Bound states of a waveguide link with two leads

· · · · · ↑ ·
↑ · · A B C ·
D E F G H I J
K L M N · O ·

A to O are unit squares. Each arrow continues its row or column to infinity. With hard walls, bound the eigenvalues λₙ of −∇² below the continuum.

Bounds are rounded outwards (lower ones down, upper ones up). Gaps and binding energies come from the printed numbers.

The leads are 1 wide, so the continuum's edge is π² = 9.869604. Hersch's method gives each shared border its own number p, and adds p∫ψ² over that border to the energy on one side and −p∫ψ² on the other, which changes nothing in total. Each piece then separates into intervals with these Robin coefficients at their ends (∞ at walls), and λ₁ is at least the lowest piece's level. The table gives each interval's two coefficients and its ground state, with rounded constants and coordinates measured within the piece, and adds up the exact levels, each rounded down.

piece | x ends: ground state | y ends: ground state | level ≥
A | (∞, −0.1): sin(1.50x) | (−0.9, ∞): sin(0.542(1−y)) | 2.26 + 0.29 = 2.55
B | (0.1, 0.4): cos(0.679x − 0.15) | (−0.2, ∞): sin(1.43(1−y)) | 0.46 + 2.05 = 2.51
C | (−0.4, ∞): sin(1.26(1−x)) | (−0.2, 2.71): sin(1.02(1−y) + 0.36) | 1.59 + 1.03 = 2.62
D | (∞, −0.6): sin(1.05x) | (0.1, 2.71): sin(1.23(1−y) + 0.43) | 1.10 + 1.50 = 2.60
E | (0.6, −0.3): sin(0.330x + 0.50) | (0, ∞): cos(πy/2) | 0.10 + 2.46 = 2.56
F | (0.3, −0.5): cosh(0.612x + 0.54) | (0.2, ∞): sin(1.69(1−y)) | −0.38 + 2.85 = 2.47
G | (0.5, 0.5): cos(0.960x − 0.48) | (0.9, 0.9): cos(1.25y − 0.62) | 0.92 + 1.55 = 2.47
H | (−0.5, 0.3): cosh(0.612(1−x) + 0.54) | (∞, 0.2): sin(1.69y) | −0.38 + 2.85 = 2.47
I | (−0.3, 2.7): sin(0.927(1−x) + 0.33) | (2.7, 0.2): sin(1.28y + 0.44) | 0.85 + 1.64 = 2.49
J | (−2.7, ∞): sinh(2.67(1−x)) | (∞, ∞): sin(πy) | −7.16 + 9.86 = 2.70
K | (∞, −0.9): sin(0.542x) | (∞, −0.1): sin(1.50y) | 0.29 + 2.26 = 2.55
L | (0.9, −0.4): sin(0.346x + 0.37) | (∞, 0): sin(πy/2) | 0.11 + 2.46 = 2.57
M | (0.4, 0.1): cos(0.679x − 0.53) | (∞, −0.2): sin(1.43y) | 0.46 + 2.05 = 2.51
N | (−0.1, ∞): sin(1.50(1−x)) | (∞, −0.9): sin(0.542y) | 2.26 + 0.29 = 2.55
O | (∞, ∞): sin(πx) | (∞, −2.7): sinh(2.67y) | 9.86 − 7.16 = 2.70

The leads at C and D, with p = −2.71, have π² − 2.71² ≥ 2.52. So λ₁ ≥ 2.47.

Cutting off a lead 1.5 widths down with a Robin wall of coefficient κ leaves a tail that costs at least its threshold minus κ². So λₙ is at least the smaller of that and the cut region's n-th level, which finite elements bound by Lehmann–Goerisch. The same functions, with tails that decay at the rate κ, give upper bounds. Binding is the edge minus the upper bound.

n | κ | lower | upper | binding/edge | gap/binding
1 | 2.661 | 2.78622 | 2.78626 | 71.8% | 0.00056%
2 | 2.564 | 3.29243 | 3.29246 | 66.6% | 0.00046%
3 | 2.311 | 4.52710 | 4.52714 | 54.1% | 0.00075%
4 | 1.981 | 5.94289 | 5.94295 | 39.8% | 0.0015%
5 | 1.472 | 7.70189 | 7.70201 | 22.0% | 0.0055%
6 | 1.072 | 8.71878 | 8.71901 | 11.7% | 0.020%
7 | 0.2053 | 9.82723 | 9.82739 | 0.43% | 0.38%

Neumann cuts at the arrows' tails leave level 8 at or above 10.10, so exactly seven levels lie below the edge. The maps give the trial probabilities in percent (uncertified), with the sign of ψ, or ± where both signs matter.

n = 1, with under 1% in the leads:
 ·  ·  ·  4  8  3  ·
 2  9 15 17 10  3 <1
 2  9 13  5  · <1  ·

n = 2, with under 1% in the leads:
  ·   ·   ·  +4 +16  +8   ·
 −4 −11  −6  +4 +16 +10  <1
 −3 −11  −6  −1   ·  <1   ·

n = 3, with 1% in the leads:
  ·   ·   ·  +1  −3  −6   ·
−11 −10  +8 +16  ±3  −8  <1
 −8 −10  +6  +9   ·  <1   ·

n = 4, with 1% in the leads:
  ·   ·   · −12  ±6  +8   ·
 −7  ±3  +6 −12  ±6 +19  +2
 −5  ±2  +9  +1   ·  +1   ·

n = 5, with 2% in the leads:
  ·   ·   ·  −3  −9  ±1   ·
+14  ±7  ±6 +11  ±2 +12  +2
 +6  −7  ±6 +10   ·  +2   ·

n = 6, with 10% in the leads:
  ·   ·   ·  −2 +10 +26   ·
 +3  ±2  ±1  ±3  −4 −20  −4
 +1  −2  ±2  +4   ·  −6   ·

n = 7, with 48% in the leads:
  ·   ·   ·  <1  <1  <1   ·
−11  −7  −7  ±1  <1  <1  <1
 +9 +12  ±2  +3   ·  <1   ·